Raising a lower bound with cutting planes, one fixed square at a time: 3 electrons in 3 orbitals of NC···H···Cl with H 1.46 Å from C and 1.39 Å from Cl

The reacting complex NC···H···Cl, with H 1.46 Å from C and 1.39 Å from Cl, in a straight line. We keep 3 electrons in 3 localized ROHF/cc-pVDZ orbitals of the doublet, and freeze the other 28. Filled in the mean field: 1 = σ(H–C). Half filled: 2 = p(Cl). Empty: 3 = σ*(C–H–Cl).

Let a_p and b_p remove an up and a down electron from orbital p, and E_pq = a_p†a_q + b_p†b_q. Then H = Σ h_pq E_pq + ½ Σ (pq|rs) (E_pq E_rs − δ_qr E_ps) is defined by these rounded integrals, with h_pq = h_qp and (pq|rs) = (qp|rs) = (rs|pq). Any others are set to zero. That can drop small repulsion integrals. With that and the rounding, this H is only a model of the active space. Energies are in millihartree.
h11 = −1454, h22 = −1143, h33 = −792, h13 = −13
(11|11) = 616, (11|22) = 234, (11|33) = 519, (22|22) = 549, (22|33) = 341, (33|33) = 606
(13|13) = 117, (23|23) = 11
(11|13) = 67, (22|13) = −55, (33|13) = −54
(12|23) = −2

E₀ is the lowest energy of this finite-basis H for N↑ = 2 up and N↓ = 1 down electrons. Write u_p = a_p†a_p and d_p = b_p†b_p for the occupations. ⟨H⟩ is linear in the moments, the expectation values of normal-ordered products, which make up the reduced density matrices (RDMs). As H is real, we can take the state to be real, so that a product and its adjoint have the same moment. Minimizing ⟨H⟩ over all values of the moments that meet a chosen set of necessary conditions is a semidefinite program, and gives a lower bound (the variational 2-RDM method, or bootstrap).

The N-representability conditions that we impose are:
- Sum rules: ⟨(N↑ − 2)X⟩ = ⟨(N↓ − 1)X⟩ = 0, where X is 1, a_p†a_q or b_p†b_q.
- Box bounds: a product of occupations has a moment between 0 and 1, and any other moment is within ±0.5.
- ⟨A†A⟩ ≥ 0 for each single operator A that is a product of one or two creators or annihilators.
- The square O†O has ⟨O†O⟩ ≥ 0 for every real combination O of the operators in a chosen basis, so that their moment matrix ⟨A†B⟩ is positive semidefinite. It has a block for each way of changing N↑ and N↓: a†a (with b†b and 1), a†b, b†a, aa, ba, bb, a†a†, a†b†, b†b†, a, b, a† and b†. Complete blocks give the P (pair), Q (hole pair) and G (particle–hole) conditions.

This H is small enough to diagonalize, so we do that first. To make a trial state, we take the main kets of the exact lowest state, and optimize and round their amplitudes. This trial state, which we don't normalize, gives an upper bound. In its kets, pq creates the singlet pair a_p†b_q† + a_q†b_p†, pp creates a_p†b_p†, and a lone p creates a_p†.
ψ = 500|11 2⟩ − 39|33 2⟩ − 6|13 2⟩
Its energy is U ≈ −2976.191, and its correlation energy, counted from its first ket, is 9.2. The orbitals hold 1.99, 1.00 and 0.01 electrons. By the gap we mean U minus the lower bound, and by a gain or loss a rise or fall of the lower bound. We also solve with complete blocks beforehand, and use that bound and E₀ to judge our progress and decide when to stop.

We start with an empty basis. The bound is then −3655.

Instead of enlarging the basis, we now add cutting planes: single conditions ⟨O†O⟩ ≥ 0, in which O has up to 4 terms with fixed coefficients. The problem is then a linear program. The most violated cut on a few operators is the lowest eigenvector of their moment matrix at the minimizer. We also try 1 − θ times that matrix plus θ times the trial state's, which favours an O that nearly annihilates ψ. The eigenvectors are scaled and rounded to integers.

If the square averages to −v at the minimizer and to s in ψ, then moving the minimizer a fraction v/(v + s) of the way to ψ satisfies the cut. So its gain has the ceiling gap × v/(v + s). At each step we search all the operators, in the basis or not, for small sets that give a violated cut, and shortlist up to ten by cheap estimates that use ψ. We make their cuts for θ = 0, 0.5, 0.8 and 0.95, and discard any that the minimizer satisfies. We try the rest by solving again, and keep the best. Those that we show or work through are picked afterwards: the winner, and a random sample that favours cuts from the same set. Choices are made before rounding, and ties or very near ties are broken arbitrarily. Gains, losses and computed bounds follow from the rounded gaps, so a very small gain or loss shows as zero. Moments, matrix entries, weights and other diagnostics are each rounded from unrounded values, so they can disagree in the last digits, or show as zero when small. Numbers are computed in floating point unless they are called proved. Proved bounds are rounded outwards, and the windows between them come from the printed numbers, as do percentages. By the minimizer we mean the optimal moments, taken near their analytic centre if they aren't unique.

The dual solution is a certificate: it writes ⟨H⟩ as the bound plus nonnegative terms, such as weighted squares. A term's slack is its value in ψ, so the slacks add up to the gap and show where the bound, or ψ, falls short. In a tight certificate, an operator's square can therefore have a large weight only if the operator nearly annihilates ψ. A certificate's split into squares isn't unique, so squares that we quote in different places can come from different splits.

Step 1. The gap is 679. We try 9 cuts, and show 4.
Terms with most slack, taking at most one from each block: 234(0.5 + ⟨a1†b3†b1a3⟩) has 117; 234(0.5 + ⟨a1†b1†b3a3⟩) has 99.
The minimizer has ⟨a1†a3⟩ = 0.5 (−0.01 in ψ; coefficient −26 in ⟨H⟩, counting every term with this moment) and ⟨a1†b3†b1a3⟩ = −0.5 (0.00 in ψ; coefficient 234 in ⟨H⟩). For A = a1†b1†, B = a1†b3† and C = a3†b1†,
⟨A†A⟩ = 1 − ⟨u1⟩ − ⟨d1⟩ + ⟨u1d1⟩ = 0
⟨A†B⟩ = −⟨b1†b3⟩ + ⟨u1b1†b3⟩ = −0.75, ⟨B†B⟩ = 1 − ⟨u1⟩ − ⟨d3⟩ + ⟨u1d3⟩ = 0
⟨A†C⟩ = −⟨a1†a3⟩ + ⟨d1a1†a3⟩ = −1, ⟨B†C⟩ = ⟨a1†b3†b1a3⟩ = −0.5, ⟨C†C⟩ = 1 − ⟨u3⟩ − ⟨d1⟩ + ⟨u3d1⟩ = 0
In ψ, these entries are 0.01; 0.00, 0.00; 0.00, 0.00, 0.00.
θ | O | ⟨O†O⟩ | in ψ | ceiling | gain
0 | A + B + C | −4.5 | <0.01 | 679 | 534
0 | a1†b1 − a1†b3 − a3†b3 | −3.5 | <0.01 | 679 | 414
0.8 | b1†a1 − b1†a3 − b3†a3 | −4.0 | <0.01 | 679 | 355
0.5 | b3a1 + b1a3 − b3a3 | −3.0 | <0.01 | 679 | 238
We keep the square of a1†b1† + a1†b3† + a3†b1†. Since a3†b1† puts an electron into the nearly full σ(H–C), it nearly annihilates ψ, and its square averages to only 0.0001 there.

Step 2. The gap is 144.8. We try 21 cuts, and show 7.
The minimizer has ⟨a1†b1†b3a3⟩ = −0.5 (−0.08 in ψ; coefficient 234 in ⟨H⟩). For A = a1†b3 and B = a3†b1,
⟨A†A⟩ = ⟨d3⟩ − ⟨u1d3⟩ = 0
⟨A†B⟩ = −⟨a1†b1†b3a3⟩ = 0.5, ⟨B†B⟩ = ⟨d1⟩ − ⟨u3d1⟩ = 1
In ψ, these entries are 0.006; 0.0775, 0.994.
θ | O | ⟨O†O⟩ | in ψ | ceiling | gain
0 | 2A − B | −1.0 | 0.71 | 85 | 58.5
0.5 | 3A − B | −2.0 | 0.58 | 112 | 78.0
0.8 | 5A − B | −4.0 | 0.37 | 133 | 93.6
0.95 | 9A − B | −8.0 | 0.09 | 143 | 104.0
0 | 2 b1†a3 − b3†a1 | −1.0 | 0.71 | 85 | 58.5
0.8 | 5 b3a3 + b1a1 | −4.0 | 0.37 | 133 | 93.6
0.5 | 3 a1†b1† + a3†b3† | −2.0 | 0.58 | 112 | 78.0
We keep the square of 9 a1†b3 − a3†b1. To see why a1†b3 and a3†b1 go together, note that a1†b3|33 2⟩ = −a3†b1|11 2⟩. These kets have amplitudes −39 and 500 in ψ, so they cancel in a1†b3 − 0.078 a3†b1. Its square averages to 0 in ψ, against 0.0060 for a1†b3 alone.

Step 3. The gap is 40.8. We try 12 cuts, and show 5.
The minimizer has ⟨a2†b3†b2a3⟩ = −0.5 (0.00 in ψ; coefficient 22 in ⟨H⟩) and ⟨u2b1†b3⟩ = 0.5 (−0.01 in ψ; coefficient −110 in ⟨H⟩). For A = b3a2, B = b2a3 and C = b1a2,
⟨A†A⟩ = ⟨u2d3⟩ = 0
⟨A†B⟩ = ⟨a2†b3†b2a3⟩ = −0.5, ⟨B†B⟩ = ⟨u3d2⟩ = 0
⟨A†C⟩ = ⟨u2b1†b3⟩ = 0.5, ⟨B†C⟩ = ⟨a2†b1†b2a3⟩ = 0.5, ⟨C†C⟩ = ⟨u2d1⟩ = 1
In ψ, these entries are 0.01; 0, 0; −0.01, 0, 0.99.
θ | O | ⟨O†O⟩ | in ψ | ceiling | gain
0 | 2A + 2B − C | −7.0 | 1.1 | 35 | 5.5
0.8 | 4A + 4B − C | −23 | 1.2 | 39 | 11.3
0.95 | A + B | −1.0 | 0.01 | 40 | 11.0
0.8 | a1†b1 − a1†b3 + a3†b3 | −3.0 | 0.01 | 41 | 1.5
0.8 | a2†b3 − a3†b2 | −1.0 | 0 | 41 | 11.0
We keep the square of 4 b3a2 + 4 b2a3 − b1a2. Since b2a3 takes an electron from the nearly empty σ*(C–H–Cl), it nearly annihilates ψ, and its square averages to about 0 there.

Step 4. The gap is 29.50. We try 7 cuts, and show 4.
Terms with most slack: 22(0.5 + ⟨a2†b2†b3a3⟩) has 11; 6.0(0.5 − ⟨a1†b3†b1a3⟩) has 3.0.
The minimizer has ⟨a2†b2†b3a3⟩ = −0.5 (0.00 in ψ; coefficient 22 in ⟨H⟩). For A = a2†a3 and B = b3†b2,
⟨A†A⟩ = ⟨u3⟩ − ⟨u2u3⟩ = 0
⟨A†B⟩ = ⟨a2†b2†b3a3⟩ = −0.5, ⟨B†B⟩ = ⟨d2⟩ − ⟨d2d3⟩ = 0
In ψ, these entries are 0; 0, 0.
θ | O | ⟨O†O⟩ | in ψ | ceiling | gain
0 | A + B | −1.0 | 0 | 30 | 11.00
0.5 | a2†b3 − a3†b2 | −1.0 | 0 | 30 | 11.00
0.95 | b1†a2 + b2†a3 | −1.0 | 0.01 | 29.2 | 2.00
0.8 | b2a2 − b1a3 + b3a3 | −3.0 | <0.01 | 30 | 3.50
We keep the square of a2†a3 + b3†b2.

Step 5. The gap is 18.50. We try 10 cuts, and show 3.
The minimizer has ⟨a1†b3†b2a2⟩ = 0.5 (0.00 in ψ; coefficient −4 in ⟨H⟩) and ⟨a1†b2†b3a2⟩ = 0.5 (0.00 in ψ; coefficient −4 in ⟨H⟩). For A = a1†a2, B = a2†a1 and C = b2†b3,
⟨A†A⟩ = ⟨u2⟩ − ⟨u1u2⟩ = 0
⟨A†B⟩ = 0, ⟨B†B⟩ = ⟨u1⟩ − ⟨u1u2⟩ = 0
⟨A†C⟩ = ⟨a1†b3†b2a2⟩ = 0.5, ⟨B†C⟩ = ⟨a1†b2†b3a2⟩ = 0.5, ⟨C†C⟩ = ⟨d3⟩ − ⟨d2d3⟩ = 0
In ψ, these entries are 0.006; 0, 0; 0, 0, 0.006.
θ | O | ⟨O†O⟩ | in ψ | ceiling | gain
0 | A + B − C | −2.0 | 0.01 | 18.4 | 4.00
0.5 | a1†a3 − b1†b3 − d2 | −2.0 | 0.01 | 18.4 | 2.50
0.5 | b2a1 − b3a2 − b2a3 | −2.6 | 0.01 | 18.4 | 3.63
We keep the square of a1†a2 + a2†a1 − b2†b3.

Step 6. The gap is 14.50. We try 7 cuts, and show 4.
Terms with most slack: 6.0(0.5 − ⟨a1†b3†b1a3⟩) has 3.0; 4.0(0.5 − ⟨a2†b2†b1a3⟩) has 2.0.
The minimizer has ⟨a1†b3†b1a3⟩ = 0.5 (0.00 in ψ; coefficient 234 in ⟨H⟩) and ⟨u3b1†b3⟩ = 0.5 (0.00 in ψ; coefficient −108 in ⟨H⟩). For A = a1†a3, B = u3 and C = b1†b3,
⟨A†A⟩ = ⟨u3⟩ − ⟨u1u3⟩ = 0
⟨A†B⟩ = 0, ⟨B†B⟩ = ⟨u3⟩ = 0
⟨A†C⟩ = ⟨a1†b3†b1a3⟩ = 0.5, ⟨B†C⟩ = ⟨u3b1†b3⟩ = 0.5, ⟨C†C⟩ = ⟨d3⟩ − ⟨d1d3⟩ = 0
In ψ, these entries are 0.006; 0, 0.006; 0.00, 0.00, 0.01.
θ | O | ⟨O†O⟩ | in ψ | ceiling | gain
0 | A + B − C | −2.0 | 0.02 | 14.4 | 1.50
0 | a1†a3 − b1†b3 | −1.0 | 0.01 | 14.4 | 3.50
0.95 | a1†a3 − b1†b3 − d2 | −2.0 | 0.01 | 14.4 | 2.50
0.95 | a1†b3† − a3†b1† | −1.0 | 0 | 14.5 | 3.50
We keep the square of a1†a3 − b1†b3.

Step 7. The gap is 11.00. We try 5 cuts.
The minimizer has ⟨a2†b2†b1a3⟩ = 0.5 (0.00 in ψ; coefficient −4 in ⟨H⟩). For A = a2†a3 and B = b1†b2,
⟨A†A⟩ = ⟨u3⟩ − ⟨u2u3⟩ = 0
⟨A†B⟩ = ⟨a2†b2†b1a3⟩ = 0.5, ⟨B†B⟩ = ⟨d2⟩ − ⟨d1d2⟩ = 0
In ψ, these entries are 0; 0, 0.
θ | O | ⟨O†O⟩ | in ψ | ceiling | gain
0 | A − B | −1.0 | 0 | 11.0 | 2.00
0.95 | a2†b1 + a3†b2 | −1.0 | 0 | 11.0 | 2.00
0.5 | b1†a2 + b2†a3 | −1.0 | 0.01 | 10.9 | 2.00
0.5 | b2a2 − b1a3 | −1.0 | <0.01 | 11.0 | 2.00
0.8 | a2†b2† − a3†b1† | −1.0 | <0.01 | 11.0 | 2.00
We keep the square of a2†a3 − b1†b2.

Step 8. The gap is 9.00. We try 11 cuts, and show 5.
The minimizer has ⟨a2†b3†b2a3⟩ = −0.28 (0.00 in ψ; coefficient 22 in ⟨H⟩). For A = a2†a3 and B = b2†b3,
⟨A†A⟩ = ⟨u3⟩ − ⟨u2u3⟩ = 0
⟨A†B⟩ = ⟨a2†b3†b2a3⟩ = −0.28, ⟨B†B⟩ = ⟨d3⟩ − ⟨d2d3⟩ = 0
In ψ, these entries are 0; 0, 0.006.
θ | O | ⟨O†O⟩ | in ψ | ceiling | gain
0 | A + B | −0.56 | 0.006 | 8.9 | 1.94
0 | 2 a1†a3 − 2 d2 + 2 d3 + a3†a1 | −11 | 1.1 | 8.2 | 0.92
0.5 | a1†b2 + a3†b2 | −1.0 | 0 | 9.0 | 1.00
0.5 | a2†b2 − a3†b3 | −0.56 | <0.001 | 9.0 | 1.94
0 | 2 b3a2 + 2 b2a3 + b1a2 | −5.2 | 1.0 | 7.5 | 1.32
We keep the square of a2†a3 + b2†b3.

Step 9. The gap is 7.06. We try 8 cuts, and show 7.
The minimizer has ⟨d3a1†a3⟩ = −0.5 (0.00 in ψ; coefficient −108 in ⟨H⟩) and ⟨d2a1†a3⟩ = 0.5 (0.00 in ψ; coefficient −110 in ⟨H⟩). For A = a1†a3, B = d2, C = d3 and D = a3†a1,
⟨A†A⟩ = ⟨u3⟩ − ⟨u1u3⟩ = 0
⟨A†B⟩ = ⟨d2a1†a3⟩ = 0.5, ⟨B†B⟩ = ⟨d2⟩ = 0
⟨A†C⟩ = ⟨d3a1†a3⟩ = −0.5, ⟨B†C⟩ = ⟨d2d3⟩ = 0, ⟨C†C⟩ = ⟨d3⟩ = 0
⟨A†D⟩ = 0, ⟨B†D⟩ = ⟨d2a1†a3⟩ = 0.5, ⟨C†D⟩ = ⟨d3a1†a3⟩ = −0.5, ⟨D†D⟩ = ⟨u1⟩ − ⟨u1u3⟩ = 1
In ψ, these entries are 0.006; 0, 0; 0.001, 0, 0.006; 0, 0, 0.00, 0.994.
θ | O | ⟨O†O⟩ | in ψ | ceiling | gain
0 | 2A − 2B + 2C + D | −11 | 1.1 | 6.4 | 0.92
0.8 | 3A − 2B + 2C | −12 | 0.1 | 7.0 | 1.00
0.95 | A − B + C | −2.0 | 0.01 | 7.0 | 1.00
0 | a1†a3 − d2 | −1.0 | 0.01 | 7.0 | 1.00
0 | a1†b2 + a3†b2 | −1.0 | 0 | 7.1 | 1.00
0.8 | a1†b3 − a3†b3 | −1.0 | 0.01 | 7.0 | 1.00
0 | b3a1 + b3a3 | −1.0 | 0.01 | 7.0 | 1.00
We keep the square of 3 a1†a3 − 2 d2 + 2 d3.

Step 10. The gap is 6.06. We try 21 cuts, and show 7.
The minimizer has ⟨a2†b1†b2a3⟩ = 0.5 (0.00 in ψ; coefficient −4 in ⟨H⟩). For A = a2†a3 and B = b2†b1,
⟨A†A⟩ = ⟨u3⟩ − ⟨u2u3⟩ = 0
⟨A†B⟩ = ⟨a2†b1†b2a3⟩ = 0.5, ⟨B†B⟩ = ⟨d1⟩ − ⟨d1d2⟩ = 1
In ψ, these entries are 0; 0, 0.99.
θ | O | ⟨O†O⟩ | in ψ | ceiling | gain
0 | 2A − B | −1.0 | 1.0 | 3.0 | 0.50
0.5 | 4A − B | −3.0 | 1.0 | 4.5 | 0.75
0.8 | 8A − B | −7.0 | 1.0 | 5.3 | 0.88
0.95 | 29A − B | −28 | 1.0 | 5.9 | 0.97
0.8 | a2†b1 − a2†b3 | −0.47 | 0 | 6.1 | 0.00
0.8 | 8 b2a3 − b1a2 | −7.0 | 1.0 | 5.3 | 0.88
0 | 2 a2†b1† − a3†b2† | −1.0 | 1.0 | 3.0 | 0.50
We keep the square of 29 a2†a3 − b2†b1.

Step 11. The gap is 5.09. We try 19 cuts, and show 6.
Terms with most slack: the square of a1†b3 − 0.11 a3†b1 with weight 1053 has 1.1; 1.0(0.5 + ⟨d1a1†a3⟩) has 0.5.
The minimizer has ⟨d3⟩ = 0 (0.006 in ψ). For A = a1†b3 and B = a3†b1,
⟨A†A⟩ = ⟨d3⟩ − ⟨u1d3⟩ = 0
⟨A†B⟩ = −⟨a1†b1†b3a3⟩ = 0.05556, ⟨B†B⟩ = ⟨d1⟩ − ⟨u3d1⟩ = 1
In ψ, these entries are 0.006045; 0.07751, 0.9937.
θ | O | ⟨O†O⟩ | in ψ | ceiling | gain
0 | 15A − B | −0.67 | 0.029 | 4.9 | 2.44
0.5 | 14A − B | −0.56 | 0.008 | 5.0 | 2.61
0.8 | 13A − B | −0.44 | <0.001 | 5.1 | 2.81
0.8 | 13 a1†a3 + b3†b1 | −0.44 | 0.025 | 4.8 | 1.42
0 | 15 b3a3 + b1a1 | −0.67 | 0.029 | 4.9 | 2.44
0.8 | 13 a1†b1† + a3†b3† | −0.44 | <0.001 | 5.1 | 2.24
We keep the square of 13 a1†b3 − a3†b1.

Steps 12 to 19, showing only what we keep:
step | gap | θ | O | ⟨O†O⟩ | in ψ | ceiling | gain
12 | 2.278 | 0.95 | 21 b3†a3 + b3†a1 | −20 | 0.6 | 2.21 | 0.944
13 | 1.334 | 0.5 | 12 a1†b3 − a3†b1 | −0.025 | 0.0041 | 1.15 | 0.231
14 | 1.103 | 0 | a1†b1 + a3†b3 | −0.018 | 0 | 1.10 | 0.074
15 | 1.029 | 0 | a2†b2 − a3†b3 | −0.0092 | 0.00014 | 1.01 | 0.064
16 | 0.965 | 0.5 | 13 b1†a2 + b3†a2 | −0.71 | 2.3 | 0.228 | 0.055
17 | 0.910 | 0.5 | 23 b1†b3 + 2 a3†a1 | −0.046 | 0.12 | 0.252 | 0.034
18 | 0.876 | 0.5 | 40 b3†a3 + b3†a1 | −0.90 | 0.27 | 0.67 | 0.022
19 | 0.854 | 0 | 40 a2†a3 − b2†b1 | −0.38 | 1.0 | 0.235 | 0.019

With 19 cuts, the bound is −2977.026 and the gap is 0.835. We stop here, because our limited search finds no candidate that gains much, though a wider one might. These are the cuts' weights in the final certificate, and what each is now worth:
step | gain when added | weight now | loss if removed now
1 | 534 | 121 | 524
2 | 104.0 | 0 | 0.000
3 | 11.3 | 0 | 0.000
4 | 11.00 | 11 | 10.99
5 | 4.00 | 2.0 | 3.97
6 | 3.50 | 0 | 0.000
7 | 2.00 | 2.0 | 2.000
8 | 1.94 | 0 | 0.000
9 | 1.00 | 0.17 | 1.959
10 | 0.97 | 0 | 0.000
11 | 2.81 | 0 | 0.000
12 | 0.944 | 0 | 0.000
13 | 0.231 | 6.9 | 0.143
14 | 0.074 | 4.0 | 0.062
15 | 0.064 | 11 | 0.089
16 | 0.055 | 0.077 | 0.082
17 | 0.034 | 0.75 | 0.034
18 | 0.022 | 0.025 | 0.022
19 | 0.019 | 0.050 | 0.019
Putting the cuts' terms into the basis instead (27 more operators), so that the solver can choose the coefficients, leaves a gap of 0.100.

Completing every block, which gives all of P, Q and G, would leave a gap of 0.014. Adding the T1 and T2 conditions as well, ⟨O†O + OO†⟩ ≥ 0 for every cubic O, would leave 0.014.

For a proof in whole numbers, we take the conditions that we chose, and leave out operators or split blocks wherever that loses little. We then search for whole numbers near their sum-of-squares certificate for 40⟨H⟩, by lattice reduction and simulated annealing, having found nothing good enough for 10⟨H⟩ or 20⟨H⟩.

Single squares, with |O|² = O†O: 440|a2†a3 + b3†b2|² + 80|a1†a2 + a2†a1 − b2†b3|² + 80|a2†a3 − b1†b2|² + 7|3 a1†a3 − 2 d2 + 2 d3|² + 2|40 a2†a3 − b2†b1|² + 30|23 b1†b3 + 2 a3†a1|² + 26575|a2†b3|² + 22952|a1†b2|² + 440|a2†b2 − a3†b3|² + 160|a1†b1 + a3†b3|² + 275|12 a1†b3 − a3†b1|² + 3|13 b1†a2 + b3†a2|² + |40 b3†a3 + b3†a1|² + 4840|a1†b1† + a1†b3† + a3†b1†|²
Sum rules: (N↑ − 2)(−22155 + 2668 u1 − 4240 a1†a3 + 6852 u2 + 10068 u3 − 3898 d1 − 4320 b1†b3 + 7116 d2 + 26440 d3) + (N↓ − 1)(−56713 + 23858 u1 − 4320 a1†a3 + 13765 u2 − 29467 d1 − 4240 b1†b3 − 48178 d2 − 25136 d3)
Subtract the averages of all these from 40⟨H⟩. For example, these coefficients of 40⟨H⟩ split as follows:
⟨a1†a3⟩: −1040 = −9600 (single squares) + 8560 (sum rules)
⟨b1†b3⟩: −1040 = −9680 (single squares) + 8640 (sum rules)
⟨u1b1†b3⟩: 5360 = 9680 (single squares) − 4320 (sum rules)
⟨u2a1†a3⟩: −4240 = −4240 (sum rules)
⟨d1a1†a3⟩: 5360 = 9680 (single squares) − 4320 (sum rules)
⟨a1†b1†b3a3⟩: 9360 = 9360 (single squares)
⟨d3a1†a3⟩: −4320 = 4 (single squares) − 4320 (sum rules) − 4 (remainder)
⟨u2b1†b3⟩: −4400 = −78 (single squares) − 4320 (sum rules) − 2 (remainder)
⟨u3b1†b3⟩: −4320 = −4320 (sum rules)
The remainder is −115543 − 3538⟨u2⟩ + 1285⟨d2⟩ + 3527⟨u1u3⟩ + 1338⟨u1d2⟩ + 5223⟨u1d3⟩ + 1519⟨u2d2⟩ + 13⟨u2d3⟩ + 20093⟨u3d1⟩ + 6524⟨u3d2⟩ + 87087⟨d1d2⟩ + 86553⟨d1d3⟩ + 87090⟨d2d3⟩ + 4⟨d2a1†a3⟩ − 4⟨d3a1†a3⟩ − 2⟨u2b1†b3⟩, which by the box bounds is at least −119086.
So E₀ ≥ −119086/40. The computed bound was −2977.026, so this shorter proof gives up 0.124.

With the trial state, we have proved −2977.150 ≤ E₀ ≤ −2976.191, a window of 0.959, or 10% of ψ's correlation energy. Our earlier diagonalization gave E₀ ≈ −2976.206, so the lower bound is off by 0.944 and the upper by 0.015.